Closed walks for free fermions on a sawtooth ring of five triangles

Each site has one fermion mode, and the number of particles is free. Enclose the lowest eigenvalue E₀ of
  (a) H = (−c₁†c₂ + c₁†c₃ + c₁†c₉ − c₁†c₁₀ − c₂†c₃ − c₃†c₄ + c₃†c₅ − c₄†c₅ − c₅†c₆ + c₅†c₇ − c₆†c₇ − c₇†c₈ + c₇†c₉ − c₈†c₉ − c₉†c₁₀ + h.c.)
  (b) H = (−c₁†c₂ − c₁†c₃ − c₁†c₉ − c₁†c₁₀ − c₂†c₃ − c₃†c₄ − c₃†c₅ − c₄†c₅ − c₅†c₆ − c₅†c₇ − c₆†c₇ − c₇†c₈ − c₇†c₉ − c₈†c₉ − c₉†c₁₀ + h.c.) + c₁†c₁ + c₂†c₂ + c₃†c₃ + c₄†c₄ + c₅†c₅ + c₆†c₆ + c₇†c₇ + c₈†c₈ + c₉†c₉ + c₁₀†c₁₀

Bounds, including intermediate ones, are rounded outwards (lower ones down, upper ones up). Percentages come from the rounded numbers as printed.

(a) Let T be the one-particle matrix. Filling its negative levels gives E₀ = (tr T − S)/2, with S = tr |T|. S is bounded through the traces of powers of T, which are sums over closed walks. Here tr T = 0. Applied to each site's unit vector, T, T² and T³ give
  site 1 (and 3, 5, 7, 9, in another order): (0, −1, 1, 0, 0, 0, 0, 0, 1, −1), (4, −1, 1, −1, 1, 0, 1, −1, 1, −1), (4, −5, 7, −2, 3, −2, 3, −2, 7, −5)
  site 2 (and 4, 6, 8, 10): (−1, 0, −1, 0, 0, 0, 0, 0, 0, 0), (−1, 2, −1, 1, −1, 0, 0, 0, −1, 1), (−5, 2, −5, 2, −2, 1, −2, 1, −2, 2)
Their squared norms add up to tr T² = 5·4 + 5·2 = 30, tr T⁴ = 5·24 + 5·10 = 170 and tr T⁶ = 5·194 + 5·76 = 1350. By Hölder's inequality, √((tr T²)³/tr T⁴) ≤ S ≤ √(n tr T²) for n sites. That is √(30³/170) ≤ S ≤ √(10·30), or 12.6025 ≤ S ≤ 17.3206.

By the rows' sums of absolute values, every level has a size x between 0 and 4. Sum over the levels a polynomial that is nonnegative there, and whose only odd power is x:
  (2x − 3)²(4 − x)(x + 7) = −4x⁴ + 139x² − 363x + 252, so S ≤ (−4·170 + 139·30 + 252·10)/363 = 6010/363 ≤ 16.5565
  (2x² − 9x + 8)²(4x² + 36x + 97) = 16x⁶ − 456x⁴ + 6033x² − 11664x + 6208, so S ≤ (16·1350 − 456·170 + 6033·30 + 6208·10)/11664 ≤ 16.0451
  x(x − 2)²(4 − x)(x² + 8x + 18) = −x⁶ + 26x⁴ − 232x² + 288x, so S ≥ (1350 − 26·170 + 232·30)/288 = 1945/144 ≥ 13.5069
Finally, E₀ = −S/2.

Hence −8.0226 ≤ E₀ ≤ −6.7534, a gap of 19% of the upper bound's depth below the spectrum's mean (at 0). Numerically (uncertified) E₀ ≈ −7.5668, so the upper bound has 64% of the slack.

(b) Here tr T = 10. Applied to each site's unit vector, T, T² and T³ give
  site 1 (and 3, 5, 7, 9): (1, −1, −1, 0, 0, 0, 0, 0, −1, −1), (5, −1, −1, 1, 1, 0, 1, 1, −1, −1), (9, −5, −7, 1, 0, −2, 0, 1, −7, −5)
  site 2 (and 4, 6, 8, 10): (−1, 1, −1, 0, 0, 0, 0, 0, 0, 0), (−1, 3, −1, 1, 1, 0, 0, 0, 1, 1), (−5, 5, −5, 1, 1, −1, −2, −1, 1, 1)
So tr T² = 5·5 + 5·3 = 40, tr T⁴ = 5·33 + 5·15 = 240 and tr T⁶ = 5·235 + 5·85 = 1600. By Hölder's inequality, √(40³/240) ≤ S ≤ √(10·40), or 16.3299 ≤ S ≤ 20.

Now x ≤ 5:
  (x − 2)²(5 − x)(x + 9) = −x⁴ + 57x² − 196x + 180, so S ≤ (−240 + 57·40 + 180·10)/196 = 960/49 ≤ 19.5919
  (2x² − 8x + 7)²(2x² + 16x + 39) = 8x⁶ − 172x⁴ + 1894x² − 3584x + 1911, so S ≤ (8·1600 − 172·240 + 1894·40 + 1911·10)/3584 ≤ 18.5240
  x(2x − 5)²(5 − x)(8x² + 80x + 225) = −32x⁶ + 1300x⁴ − 18125x² + 28125x, so S ≥ (32·1600 − 1300·240 + 18125·40)/28125 ≥ 16.5048
Finally, E₀ = (10 − S)/2.

Hence −4.2620 ≤ E₀ ≤ −3.2524, a gap of 12% of the upper bound's depth below the spectrum's mean (at 5). Numerically E₀ ≈ −4.1487, so the upper bound has 89% of the slack.